Casimir inequalities for a spin-(½, ½, 3/2) Heisenberg strip with three sites, one square and one hexagon per cell

Each cell n ∈ ℤ has spins aₙ, bₙ and cₙ of lengths ½, ½ and 3/2 (ħ = 1), and

H = Σₙ [aₙ·aₙ₊₁ + bₙ·bₙ₊₁ + aₙ·bₙ₊₁ + bₙ·cₙ₊₁ + cₙ·aₙ₊₂].

Bound the ground-state energy per cell, e, in exact rationals by adding angular momenta.

Bounds and percentage ranges are rounded outwards (lower ends down, upper ends up), but a fraction's decimal after ≈ is rounded to the nearest. The gap and percentages come from the printed bounds.

Averaged over n, let x = ⟨aₙ·aₙ₊₁ + bₙ·bₙ₊₁⟩/2, y = ⟨aₙ·bₙ₊₁⟩ and z = ⟨bₙ·cₙ₊₁ + cₙ·aₙ₊₂⟩/2, so that e = 2x + y + 2z. A block here is two groups of spins, with one coupling inside each and one between them. The pairs in a group of total length A add up to [A(A + 1) − Σs(s + 1)]/2, and groups of lengths A ≥ B have a scalar product in [−B(A + 1), AB]. A block's lowest level, averaged over its images under the lattice's symmetries, is a linear inequality on the means, and a linear program combines these.

Single bonds give x ≥ −3/4, y ≥ −3/4 and z ≥ −5/4, so e ≥ −3/2 − 3/4 − 5/2 = −19/4 = −4.75.

Blocks of three spins:
- a₂·(a₁ + a₃) ≥ −½×(1 + 1), so x ≥ −1/2 (the last optimum had −3/4).
- b₁·(b₂ + c₂) ≥ −½×(2 + 1), so x + z ≥ −3/2 (was −2).
- b₂·(a₁ + c₃) ≥ −½×(2 + 1), so y + z ≥ −3/2 (was −2).
Then e = x + (x + z) + (y + z) ≥ −1/2 − 3/2 − 3/2 = −7/2 = −3.5. An optimal point is x = −1/2, y = −1/2, z = −1.

Blocks of four spins:
- b₂·(a₁ + b₁ + c₃) ≥ −½×(5/2 + 1), so x + y + z ≥ −7/4 (was −2).
Then e = (x + y + z) + (x + z) ≥ −7/4 − 3/2 = −13/4 = −3.25. An optimal point is x = −1/4, y = −1/4, z = −5/4. Such blocks of five or six gain nothing in x, y and z alone.

All two-group blocks of up to six among nine consecutive spins (ordered a₁, b₁, c₁, a₂, …), with 16 unknowns, give e ≥ −3.1577 from 15 inequalities, a separate certificate that is not printed.

From above, take products of blocks in which two groups at full length are coupled to their least total spin. The projection theorem gives the moments, and a bond between blocks has their product. Periods of 1, 2 and 3 cells were searched.
- Single spins, repeated every two cells: point a₁, b₂, c₂ up and b₁, c₁, a₂ down. Then x = −1/4, y = 1/4 and z = −3/4, so e ≤ −7/4 = −1.75.
- Pairs, repeated every three cells: couple c₂ with b₁ to total spin 1, pointing down, so that ⟨b₁·c₂⟩ = −5/4, ⟨cᶻ₂⟩ = −5/4 and ⟨bᶻ₁⟩ = 1/4; likewise c₁ with a₃, pointing down; likewise c₃ with b₂, pointing up; point a₁, b₃ up and a₂ down. Then x = (−1/4 − 2×1/8 + 2×1/8 − 1/16)/6 = −5/96, y = (−1/8 − 1/4 + 1/16)/3 = −5/48 and z = (−3×5/4 − 3×5/8)/6 = −15/16, so e ≤ −25/12 ≈ −2.0833.
- Up to five spins, repeated every two cells: couple c₂ with b₁ + a₄ (spin 1) to total spin ½, pointing down, so that, for example, ⟨b₁·c₂⟩ = −5/4, ⟨cᶻ₂⟩ = −5/6 and ⟨bᶻ₁⟩ = 1/6; likewise c₃ with b₂ + a₅, pointing up. Then x = −1/36, y = 1/36 and z = −5/4, so e ≤ −91/36 ≈ −2.5278.

Numerically, locally translation-invariant density matrices on 9 spins certify e ≥ −3.053 (2 s for the best cluster tried), and a matrix-product state of bond dimension 32 certifies e ≤ −2.814 (4 s). The gap between the rational bounds −3.1577 (from all two-group blocks) and −91/36 is 0.630, about 22% of |e| ≈ 2.814. By the numerical bounds, the rational lower bound's own error is 16 to 55% of that gap.

The matrix-product state has x = −0.174, y = −0.193 and z = −1.136 (uncertified). Its excess over −13/4, which includes its own error, is the sum of each inequality's slack times its multiplier:

inequality | slack | multiplier | product
x + y + z ≥ −7/4 | 0.247 | 1 | 0.247
x + z ≥ −3/2 | 0.190 | 1 | 0.190

These products, from the rounded means, add up to 0.437.

With coupling J on the z bonds, e = 2x + y + 2Jz. Keep to coupled pairs. Other blocks then matter too:
- b₂·(a₁ + b₁ + b₃) ≥ −½×(3/2 + 1), so 2x + y ≥ −5/4.
- b₂·(a₁ + b₁ + b₃ + c₃) ≥ −½×(3 + 1), so 2x + y + z ≥ −2.

J | optimal x, y, z | e ≥
0 to 1/2 | −1/4, −3/4, −3/4 | −5/4 − (3/2)J
1/2 to 4 | −1/4, −1/4, −5/4 | −3/4 − (5/2)J